Bottom of the lowest band, from local energies, in a hexagonal lattice with space group P3̄m1

A particle in the infinite continuum has H = −∇² + V, where

V = −0.1 C₁ + 0.05 C₂
C₁ = cos z
C₂ = cos(x + z) + cos(y − z) + cos(x − y − z)

The coordinates are the phases bᵢ·r of the cell's reciprocal basis, so ∇² = ∂x² + ∂x∂y + ∂y² + 0.5∂z², with energies in units of ħ²b₁²/2m. Reciprocal vectors G = (h, j, l) have integer entries, and |G|² = h² + hj + j² + 0.5l². Bound the least energy E₀, which is measured from V's mean.

Bounds are rounded outwards (lower ones down, upper ones up). Percentages come from the printed numbers.

Term by term V ≥ −(0.1×1 + 0.05×3) = −0.25, and subdividing the cell proves V ≥ v = −0.218. To improve on E₀ ≥ −0.218, write H = (∇ + ∇S)†·(∇ + ∇S) + ε, with S real and periodic. Here ε = V + ∇²S − |∇S|² is the local energy of exp(−S). The first term is nonnegative and annihilates exp(−S), so min ε ≤ E₀ ≤ max ε (Barta).

Build S from C₁ and C₂. Each symmetrized wave C below has −∇²C = tC, so its coefficient in ∇Cᵢ·∇Cⱼ is that in CᵢCⱼ times (tᵢ + tⱼ − t)/2.

wave | t | size at most
C₁ | 0.5 | 1
C₂ | 1.5 | 3
C₃ = cos x + cos y + cos(x − y) | 1 | 3
C₄ = cos 2z | 2 | 1
C₅ = cos(2x − y) + cos(x − 2y) + cos(x + y) | 3 | 3
C₆ = cos(x + 2z) + cos(y − 2z) + cos(x − y − 2z) | 3 | 3
C₇ = cos(x − 2z) + cos(y + 2z) + cos(x − y + 2z) | 3 | 3
C₈ = cos(2x + 2z) + cos(2y − 2z) + cos(2x − 2y − 2z) | 6 | 3

C₁² = 1/2 + (1/2) C₄, so |∇C₁|² = 1/4 − (1/4) C₄
C₁C₂ = (1/2) C₃ + (1/2) C₆, so ∇C₁·∇C₂ = (1/4) C₃ − (1/4) C₆
C₂² = 3/2 + C₅ + C₇ + (1/2) C₈, so |∇C₂|² = 9/4 − (3/4) C₈

For S = s₁C₁ + s₂C₂, ε has mean −0.25 s₁² − 2.25 s₂², and its terms include C₁ times −0.1 − 0.5 s₁ and C₂ times 0.05 − 1.5 s₂.

The coefficients −0.2 and 1/30 would make ∇²S cancel V. Tuned for a term-by-term estimate, S = −0.2 C₁ + 0.033 C₂ gives
ε = −0.01245025 + 0.0005 C₂ + 0.0033 C₃ + 0.01 C₄ − 0.0033 C₆ + 0.00081675 C₈.
The waves add up to at most 0.03376 in size, so E₀ ≥ −0.0463.

Tuned for the true minimum, S = −0.18 C₁ + 0.032 C₂ gives
ε = −0.010404 − 0.01 C₁ + 0.002 C₂ + 0.00288 C₃ + 0.0081 C₄ − 0.00288 C₆ + 0.000768 C₈.
At (π, π/2, 3π/2), ε ≈ −0.0275, and subdivision proves −0.0316 ≤ ε ≤ 0.014 everywhere.

Since min ε is concave in S, it can be maximized numerically, and then proved by subdivision. The listed waves join S in order of their terms' sizes in the last ε above. The shortfall is measured from the upper end of −0.01235068 ≤ E₀ ≤ −0.01235067, which Ritz's method and a Schur complement give in 770 fully symmetric functions (the ground state is positive, so it has that symmetry).

waves in S | rounded coefficients of C₁, C₂ | E₀ ≥ | relative shortfall | time
C₁ and C₂ | −0.17, 0.032 | −0.0309 | 150% | 42 ms
+ C₃, C₆ | −0.18, 0.033 | −0.0221 | 79% | 56 ms
+ C₄, C₅, C₇, C₈ | −0.20, 0.033 | −0.0137 | 11% | 1.0 s
+ 8 more from the previous row's ε | −0.20, 0.033 | −0.01246 | 0.89% | 0.7 s
+ 16 more from the previous row's ε | −0.20, 0.033 | −0.0123551 | 0.036% | 1.5 s

Add one wave to C₁ and C₂ and optimize again. C₃ with a rounded coefficient of 0.0057 gives E₀ ≥ −0.0225 (removing 45% of the shortfall), C₄ with 0.0051 gives −0.0270 (21%), C₅ with −0.00030 gives −0.0287 (12%), C₆ with −0.0016 gives −0.0233 (41%), C₇ with 0.00040 gives −0.0303 (3.2%) and C₈ with 0.00026 gives −0.0302 (3.8%).

Second-order perturbation theory gives −0.1²×(1/2)/0.5 − 0.05²×(3/2)/1.5 ≈ −0.01250, which is provably too low, by about 1.2% of |E₀|.